Ground-state bootstrap of a Kerr oscillator with three- and four-photon driving

A bosonic mode a has, with no cut-off on the number of quanta,
  H = a†²a² − 4a†a + 0.25(a†³ + a³) − 0.25(a†⁴ + a⁴).
Bound its lowest eigenvalue E₀ on both sides.

Bounds, including derived ones, are rounded outwards (lower ones down, upper ones up). Widths and growth factors come from the printed numbers.

Means are taken in a ground state, averaged over complex conjugation, so they are real. The equation of motion is
  [a, H] = −a†³ + 2a†a² + 0.75a†² − 4a
For y(m, n) = ⟨a†ᵐaⁿ⟩, stationarity is the recursion
  n y(m + 3, n − 1) + 2(m − n) y(m + 1, n + 1) − m y(m − 1, n + 3) − 0.75n y(m + 2, n − 1) + 0.75m y(m − 1, n + 2) + 1.5n(n − 1) y(m + 2, n − 2) + (m − n)(m + n − 5) y(m, n) − 1.5m(m − 1) y(m − 2, n + 2) − 0.75n(n − 1) y(m + 1, n − 2) + 0.75m(m − 1) y(m − 2, n + 1) + n(n − 2)(n − 1) y(m + 1, n − 3) − m(m − 2)(m − 1) y(m − 3, n + 1) − 0.25n(n − 2)(n − 1) y(m, n − 3) + 0.25m(m − 2)(m − 1) y(m − 3, n) + 0.25n(n − 3)(n − 2)(n − 1) y(m, n − 4) − 0.25m(m − 3)(m − 2)(m − 1) y(m − 4, n) = 0
Some of its first cases, as ⟨[O, H]⟩ = 0, are
  O = a: −⟨a³⟩ + 2⟨a†a²⟩ + 0.75⟨a²⟩ − 4⟨a⟩ = 0
  O = a²: 2⟨a†a³⟩ + 1.5⟨a†a²⟩ − 9⟨a²⟩ + 1.5⟨a⟩ = 0
  O = a†a²: ⟨a⁵⟩ − 2⟨a†a⁴⟩ + 2⟨a†²a³⟩ − 0.75⟨a⁴⟩ + 1.5⟨a†a³⟩ − 3⟨a³⟩ − 2⟨a†a²⟩ + 1.5⟨a²⟩ = 0
  O = a³: 6⟨a†a⁴⟩ − 3⟨a†²a³⟩ + 2.25⟨a†²a²⟩ − 6⟨a³⟩ − 9⟨a†a²⟩ + 4.5⟨a†a⟩ − 6⟨a⟩ + 1.5 = 0
No operator lowers the ground energy, so ⟨O†[H, O]⟩ ≥ 0:
  O = a: ⟨a⁴⟩ − 2⟨a†²a²⟩ − 0.75⟨a³⟩ + 4⟨a†a⟩ ≥ 0
  O = a†: −⟨a⁴⟩ + 2⟨a†²a²⟩ + 0.75⟨a³⟩ − 4 ≥ 0
  O = a†a: 4⟨a⁴⟩ − 2.25⟨a³⟩ ≥ 0
  O = a²: 2⟨a†a⁵⟩ − 4⟨a†³a³⟩ − 1.5⟨a†a⁴⟩ + 3⟨a⁴⟩ + 6⟨a†²a²⟩ − 1.5⟨a³⟩ ≥ 0
  O = a†²: −2⟨a†a⁵⟩ + 4⟨a†³a³⟩ + 1.5⟨a†a⁴⟩ − 7⟨a⁴⟩ + 18⟨a†²a²⟩ + 4.5⟨a³⟩ − 12 ≥ 0

For a short certificate, H equals −18.7 + v†Gv, where the positive pivots of G's Gaussian elimination show that it is a sum of squares:
  v = (a², a†a, a†², a, a†, 1), G = [0.415, 0.153, −0.25, 0.145, 0.316, −0.595; 0.153, 0.423, −0.153, −0.057, 0.096, −2.71; −0.25, −0.153, 0.162, −0.066, −0.184, 0.778; 0.145, −0.057, −0.066, 0.095, 0.123, 0.564; 0.316, 0.096, −0.184, 0.123, 0.254, −0.292; −0.595, −2.71, 0.778, 0.564, −0.292, 18.122], pivots ≈ 0.42, 0.37, 0.0013, 0.0041, 0.0055, 0.29
So E₀ ≥ −18.7.

By themselves, squares O†O with O above degree 2 add nothing, since their leading terms can't cancel. They count in the rows that impose both ⟨O†O⟩ ≥ 0 and ⟨O†[H, O]⟩ ≥ 0. The table has the least and greatest ⟨H⟩ that the constraints allow, for all O up to a degree, from exactly checked semidefinite duals. The width between them is relative to 1.51, the best upper bound's gain over the best coherent state, whose energy is about −13.364.

constraints | free moments | lower | upper | width | seconds
squares only | 8 | −18.32 | none | — | 0.01
both, degree 2 | 9 | −18.32 | −2.04 | 11 | 0.03
both, degree 3 | 12 | −15.18 | −3.65 | 7.6 | 0.05
both, degree 4 | 15 | −14.8762 | −4.72 | 6.7 | 0.09
both, degree 5 | 18 | −14.8742995 | −9.49 | 3.6 | 0.2
both, degree 6 | 21 | −14.87429839 | −14.48 | 0.26 | 0.4
both, degree 7 | 24 | −14.87429839 | −14.87429834 | 3.3×10⁻⁸ | 0.8

A trial state with 70 oscillator states gives E₀ ≤ −14.87429838. With constraints left out at degree 6, and a looser tolerance that alone can cost up to 2×10⁻⁸, each bound's distance from the opposite end of the best interval, [−14.87429839, −14.87429838], grows by the factor in brackets:

restriction | lower | upper
O above degree 2 only annihilates | −16.60 (×1.7×10⁸) | −2.51 (×31)
O above degree 2 has at most one creation operator | −14.99 (×1.2×10⁷) | −4.24 (×27)
⟨O†[H, O]⟩ ≥ 0 only to degree 5, stationarity kept | −14.87429839 (×1.0) | −13.90 (×2.5)
⟨O†O⟩ only to degree 5 | −14.87429841 (×3.0) | −12.17 (×6.9)

With ⟨H⟩ at most the trial state's energy, the constraints bound other means, beside uncertified values.

mean of | certified at degree 6 | an optimum with squares only
a†a | [5.95736, 5.95737] | 6.51
a†²a² | [39.35237, 39.35238] | 36.99
a† + a | [−4.84627, −4.84626] | −2.55
a†² + a² | [12.18335, 12.18336] | 2.20

The best coherent state, rounded to a = −2.4, gives E₀ ≤ −13.363. The ratio ⟨a†²a²⟩/⟨a†a⟩² is in [1.1088, 1.1089], so the quanta are bunched. The variance of i(a† − a) is in [0.7313, 0.7314], below the vacuum's 1.